The transverse-field Ising model on a 12-site fragment of the triangular lattice, at Γ = 1

With Pauli matrices on 12 sites, H = C − Γ Σ Xᵢ and C = Σ J ZᵢZⱼ over 15 bonds:
J = 1 on 1–7, 2–3, 5–6, 6–12, 7–8, 10–11
J = −1 on 1–2, 1–8, 2–8, 3–9, 4–10, 5–11, 5–12, 6–7, 11–12
Bound the lowest energy E₀.

Bounds are rounded outwards (lower ones down, upper ones up), and the values g(b) are rounded down before they are summed. Errors come from the printed bounds.

C is least, −15, in 2 configurations, such as {3,4,6,7,9,10} down. So −15 − 12×1 = −27 ≤ E₀ ≤ −15. Give each site half of its bonds' energy, of size at most ½Σ|J|. Xᵢ anticommutes with that, so E₀ ≥ −2×√(1² + 0.5²) − 2×√(1² + 1²) − 8×√(1² + 1.5²) ≥ −19.487.

No off-diagonal element is positive, so E₀ ≥ min Hψ/ψ over configurations, for any ψ > 0 (Barta). Take ψ = r^(C/2) with r = 0.635. If flipping site i raises C by 2bᵢ, then Hψ/ψ = Σ g(bᵢ) with g(b) = −b/2 − 0.635ᵇ, which is at least −1.757 at b = 3, −1.404 at 2, −1.135 at 1, −1 at 0, −1.075 at −1, −1.481 at −2, −2.406 at −3. The worst configuration at each value of C:
C | configurations | down spins of the worst | Hψ/ψ
−15 | 2 | {3,4,6,7,9,10} | 8g(3) + 2g(2) + 2g(1) ≥ −19.134
−13 | 10 | {3,4,6,7,10} | 8g(3) + g(2) + g(1) + g(0) + g(−1) ≥ −18.67
−11 | 28 | {3,4,6,7,9} | 7g(3) + g(2) + 2g(1) + g(−1) + g(−2) ≥ −18.529
−9 | 76 | {2,3,4,6,7,9,10} | 5g(3) + g(2) + 4g(1) + g(0) + g(−3) ≥ −18.135
−7 | 182 | {2,3,4,6,7,10} | 5g(3) + g(2) + 3g(1) + g(−1) + g(−2) + g(−3) ≥ −18.556
−5 | 334 | {2,3,6,7,10} | 5g(3) + 2g(1) + g(0) + 2g(−1) + g(−2) + g(−3) ≥ −18.092
−3 | 520 | {2,3,4,6,9,10} | 3g(3) + g(2) + 3g(1) + g(0) + 2g(−1) + 2g(−3) ≥ −18.042
−1 | 744 | {2,3,4,6,10} | 3g(3) + g(2) + 2g(1) + 3g(−1) + g(−2) + 2g(−3) ≥ −18.463
1 | 878 | {1,4,7,8,10} | g(3) + g(2) + 4g(1) + g(0) + 2g(−1) + 3g(−3) ≥ −18.069
3 | 742 | {1,4,7,8,9,10} | g(3) + g(2) + 3g(1) + 3g(−1) + g(−2) + 3g(−3) ≥ −18.49
5 | 412 | {1,7,8,9,10} | g(3) + 2g(1) + g(0) + 4g(−1) + g(−2) + 3g(−3) ≥ −18.026
7 | 140 | {1,4,7,8,10,11} | 2g(1) + 2g(0) + 4g(−1) + 4g(−3) ≥ −18.194
9 | 26 | {1,7,8,10,11} | g(1) + g(0) + 5g(−1) + g(−2) + 4g(−3) ≥ −18.615
11 | 2 | {1,7…11} | 6g(−1) + 2g(−2) + 4g(−3) ≥ −19.036
So Barta's bound is E₀ ≥ −19.134.

The eigenvector certifies −17.87402 ≤ E₀ ≤ −17.87401. It has mean X ≈ 0.48, and weight ≈ 0.39 on the 2 minima of C. Optimized Barta and Rayleigh bounds, with sizes counted after symmetry, and errors from that upper end relative to the 2.87401 that it gains below −15:
  log ψ ∝ C (1 parameter): −19.114 (43%) and −17.291 (20%)
  a weight per bond (6 parameters): −18.780 (32%) and −17.344 (18%)
  + ZᵢZⱼ at distance 2 (10 parameters, 0.1 s): −18.314 (15%) and −17.675 (6.9%)
  + all ZᵢZⱼ (26 parameters, 0.2 s): −18.137 (9.2%) and −17.811 (2.2%)
  + any function of each bᵢ (29 parameters, 0.3 s): −18.033 (5.5%) and −17.839 (1.2%)
Minimizing ⟨H⟩ subject only to ⟨O†O⟩ ≥ 0 needs no enumeration. It gives −18.260 (13%; 83 moments) with O spanned by 1 and single Paulis, −18.260 (13%; 155 moments) with bond ZZ too and −17.913 (1.4%; 793 moments, 0.6 s) with all bond strings.

The two simple lower bounds at other fields, each retuned:
Γ | anticommutation ≥ | r | Barta ≥ | E₀ ≤
0.25 | −15.35 | 0.38 | −15.38 | −15.17
3 | −39.25 | 0.8437 | −38.75 | −37.46
10 | −121.02 | 0.9506 | −120.82 | −120.39